The transverse-field Ising model on a 9-site fragment of the face-centred cubic lattice, at Γ = 4

With Pauli matrices on 9 sites, H = C − Γ Σ Xᵢ and C = Σ J ZᵢZⱼ over 14 bonds:
J = 1 on 1–3, 1–4, 1–5, 2–5, 2–6, 3–4, 3–7, 4–5, 4–7, 5–6, 5–7, 7–8, 7–9, 8–9
Bound the lowest energy E₀.

Bounds are rounded outwards (lower ones down, upper ones up), and the values g(b) are rounded down before they are summed. Errors come from the printed bounds.

C is least, −6, in 36 configurations, such as {1,2,6,7} down, which frustrates 2–6, 3–4, 4–5, 8–9. So −6 − 9×4 = −42 ≤ E₀ ≤ −36, the energy with every X = 1. Give each site half of its bonds' energy, of size at most ½Σ|J|. Xᵢ anticommutes with that, so E₀ ≥ −4×√(4² + 1²) − 2×√(4² + 1.5²) − √(4² + 2²) − 2×√(4² + 2.5²) ≥ −38.943.

No off-diagonal element is positive, so E₀ ≥ min Hψ/ψ over configurations, for any ψ > 0 (Barta). Take ψ = r^(C/2) with r = 0.894. If flipping site i raises C by 2bᵢ, then Hψ/ψ = Σ g(bᵢ) with g(b) = −b/2 − 4×0.894ᵇ, which is at least −4.785 at b = 5, −4.556 at 4, −4.359 at 3, −4.197 at 2, −4.076 at 1, −4 at 0, −3.975 at −1, −4.005 at −2, −4.099 at −3, −4.262 at −4, −4.505 at −5. The worst configuration at each value of C:
C | configurations | down spins of the worst | Hψ/ψ
−6 | 36 | {1,2,6,7} | g(5) + 2g(3) + g(1) + 5g(0) ≥ −37.579
−4 | 72 | {1,2,3,6,7} | 2g(3) + g(2) + g(1) + 4g(0) + g(−1) ≥ −36.966
−2 | 114 | {3,5} | g(5) + g(3) + g(1) + 3g(0) + g(−1) + 2g(−2) ≥ −37.205
0 | 120 | {2,7} | g(5) + g(2) + 3g(0) + 2g(−1) + g(−2) + g(−3) ≥ −37.036
2 | 64 | {2,4} | g(4) + g(2) + g(0) + 3g(−1) + 2g(−2) + g(−3) ≥ −36.787
4 | 56 | {1,2} | g(3) + g(2) + g(0) + 2g(−1) + 3g(−2) + g(−5) ≥ −37.026
6 | 28 | {2,8} | 2g(2) + 2g(0) + 4g(−3) + g(−4) ≥ −37.052
8 | 8 | {1} | g(3) + g(−1) + 5g(−2) + g(−3) + g(−5) ≥ −36.963
10 | 12 | {2} | g(2) + g(0) + 2g(−2) + 3g(−3) + g(−4) + g(−5) ≥ −37.271
14 | 2 | {} | 4g(−2) + 2g(−3) + g(−4) + 2g(−5) ≥ −37.49
So Barta's bound is E₀ ≥ −37.579.

The eigenvector certifies −36.76530 ≤ E₀ ≤ −36.76529. It has mean X ≈ 0.98, and weight ≈ 0.14 on the 36 minima of C. Optimized Barta and Rayleigh bounds, with sizes counted after symmetry, and errors from that upper end relative to the 0.76529 that it gains below −36:
  log ψ ∝ C (1 parameter): −37.563 (104%) and −36.7596 (0.74%)
  a weight per bond (7 parameters): −37.303 (70%) and −36.7605 (0.63%)
  + ZᵢZⱼ at distance 2 (11 parameters): −36.835 (9.1%) and −36.76520 (0.012%)
  + all ZᵢZⱼ (13 parameters): −36.805 (5.2%) and −36.76526 (<0.01%)
  + any function of each bᵢ (19 parameters): −36.7716 (0.82%) and −36.76529 (<0.01%)
Minimizing ⟨H⟩ subject only to ⟨O†O⟩ ≥ 0 needs no enumeration. It gives −36.778 (1.7%; 43 moments) with O spanned by 1 and single Paulis, −36.778 (1.7%; 95 moments) with bond ZZ too and −36.76533 (<0.01%; 502 moments, 0.3 s) with all bond strings.

The two simple lower bounds at other fields, each retuned, with wC shared out among the sites and the rest bounded by C's minimum:
Γ | w | anticommutation ≥ | r | Barta ≥ | E₀ ≤
0.25 | 0.05 | −8.08 | 0.54 | −7.48 | −7.05
1 | 0.3 | −14.24 | 0.724 | −12.69 | −11.46
3 | 0.8 | −30.70 | 0.866 | −28.96 | −27.98
10 | 1 | −91.24 | 0.953 | −90.72 | −90.32